Bound states of a waveguide link with two leads

· · A · · ·
· B C D E →
← F G · H ·

A to H are unit squares. Each arrow continues its row or column to infinity. With hard walls, bound the eigenvalues λₙ of −∇² below the continuum.

Bounds are rounded outwards (lower ones down, upper ones up). Gaps and binding energies come from the printed numbers.

The leads are 1 wide, so the continuum's edge is π² = 9.869604. Hersch's method gives each shared border its own number p, and adds p∫ψ² over that border to the energy on one side and −p∫ψ² on the other, which changes nothing in total. Each piece then separates into intervals with these Robin coefficients at their ends (∞ at walls), and λ₁ is at least the lowest piece's level. The table gives each interval's two coefficients and its ground state, with rounded constants and coordinates measured within the piece, and adds up the exact levels, each rounded down.

piece | x ends: ground state | y ends: ground state | level ≥
A | (∞, ∞): sin(πx) | (−2.5, ∞): sinh(2.46(1−y)) | 9.86 − 6.08 = 3.78
B | (∞, −0.4): sin(1.26x) | (−0.1, ∞): sin(1.50(1−y)) | 1.59 + 2.26 = 3.85
C | (0.4, 2.4): sin(1.35(1−x) + 0.51) | (0.5, 2.5): sin(1.40(1−y) + 0.51) | 1.81 + 1.96 = 3.77
D | (−2.4, 1.4): cosh(2.41(1−x) + 0.66) | (∞, ∞): sin(πy) | −5.81 + 9.86 = 4.05
E | (−1.4, 2.45): sinh(1.35(1−x) + 0.62) | (2.5, ∞): sin(2.38(1−y)) | −1.82 + 5.66 = 3.84
F | (2.45, −0.1): sin(1.07x + 0.41) | (∞, 0.1): sin(1.63y) | 1.13 + 2.66 = 3.79
G | (0.1, ∞): sin(1.63(1−x)) | (∞, −0.5): sin(1.17y) | 2.66 + 1.35 = 4.01
H | (∞, ∞): sin(πx) | (∞, −2.5): sinh(2.46y) | 9.86 − 6.08 = 3.78

The leads at E and F, with p = −2.45, have π² − 2.45² ≥ 3.86. So λ₁ ≥ 3.77.

Cutting off a lead 1.5 widths down with a Robin wall of coefficient κ leaves a tail that costs at least its threshold minus κ². So λₙ is at least the smaller of that and the cut region's n-th level, which finite elements bound by Lehmann–Goerisch. The same functions, with tails that decay at the rate κ, give upper bounds. Binding is the edge minus the upper bound.

n | κ | lower | upper | binding/edge | gap/binding
1 | 2.383 | 4.18613 | 4.18617 | 57.6% | 0.00070%
2 | 1.405 | 7.89442 | 7.89454 | 20.0% | 0.0061%
3 | 1.225 | 8.36614 | 8.36629 | 15.2% | 0.010%

Neumann cuts at the arrows' tails leave level 4 at or above 11.37, so exactly three levels lie below the edge. The maps give the trial probabilities in percent (uncertified), with the sign of ψ, or ± where both signs matter.

n = 1, with 1% in the leads:
 ·  1  ·  ·
21 35  1 <1
21 20  · <1

n = 2, with 9% in the leads:
  ·  +2   ·   ·
 −2 +13 +15 +39
−11  ±1   ·  +8

n = 3, with 11% in the leads:
  ·  +5   ·   ·
 ±3 +25  ±4 −24
−20  ±2   ·  −6